Exact dimer ground states of the spin-(3/2, 3/2, 2) bond-alternating diamond chain

Each cell n ∈ ℤ has spins aₙ, bₙ and cₙ of lengths 3/2, 3/2 and 2 (ħ = 1), in that order. With Tₙ = aₙ + bₙ,

H = D + λV, D = Σₙ 0.5 Tₙ², V = Σₙ [cₙ·Tₙ₊₁ + 2 cₙ·Tₙ].

Singlets on these dimers have energy 0. Bracket the range −λ₋ ≤ λ ≤ λ₊ in which no state is lower.

Bounds are rounded outwards (lower ones down, upper ones up), but values after ≈ are rounded to the nearest. Percentages come from the printed bounds.

If C is a spin, or a sum of spins, outside a dimer of total spin T, and has length at most ℓ, then −r T²/2 ≤ C·T ≤ ℓ T²/2, with r = 1 for ℓ = ½ and ℓ + 1 otherwise, the triplet being the worst case. H ≥ 0 as long as each dimer's term in D pays for its terms in λV.

For λ > 0, the terms of V, grouped by dimer, obey (cₙ₋₁ + cₙ)·Tₙ + cₙ·Tₙ ≥ −(5 + 3) Tₙ²/2, so λ₊ ≥ 1/8. H is also the sum of the translates of

0.5 T₂² + λ[c₁·T₂ + 2 c₂·T₂],

which on c₁…c₂ first turns negative at |λ| = 0.3333 for total spin 0, 0.1954 for 1, 0.1573 for 2 and 0.1305 for 3 (and no sooner for any other), so λ₊ ≥ 0.13.

Any state with ⟨λV⟩ < 0 wins once |λ| > ⟨D⟩/|⟨V⟩|. Trial states that gained little or nothing are left out. As a product state that repeats every two cells, couple a₁ with b₁ to a singlet, so that ⟨a₁·b₁⟩ = −15/4; couple c₁ with a₂ to total spin ½, pointing up, so that ⟨c₁·a₂⟩ = −9/2, ⟨cᶻ₁⟩ = 1 and ⟨aᶻ₂⟩ = −1/2; likewise c₂ with b₂, pointing up. Per cell this has ⟨D⟩ = 2 and ⟨V⟩ = −15/2, so λ₊ ≤ 4/15 ≈ 0.2667. The best state of a finite run, with singlets and unpolarized lone spins elsewhere, gives λ₊ ≤ 1/6 on a₁b₁c₁ (total spin 1) and 0.1306 on c₁…c₂ (3). Sharing each term among its copies in a cluster, equally or optimally, gives these lower bounds on λ₊:

best cluster tried of each length | equal shares | optimized | short of 0.1306 by | time
c₁…c₂ | 0.1305 | 0.1305 | 0.077% | 0.04 s

So 0.1305 ≤ λ₊ ≤ 0.1306. The lower bound comes from the row c₁…c₂, and the upper from the finite run c₁…c₂, by separate certificates that are not printed.

For λ < 0, the terms of −V, grouped by dimer, obey −(cₙ₋₁ + cₙ)·Tₙ − cₙ·Tₙ ≥ −(4 + 2) Tₙ²/2, so λ₋ ≥ 1/6.

As a product state that repeats every cell, point a₁, b₁, c₁ up. Per cell this has ⟨D⟩ = 6 and ⟨V⟩ = 18, so λ₋ ≤ 1/3. Finite runs give λ₋ ≤ 1/4 on a₁b₁c₁ (total spin 3) and 1/6 on c₁…c₂ (5). So λ₋ = 1/6 exactly. The upper bound comes from the finite run c₁…c₂, by a separate certificate that is not printed.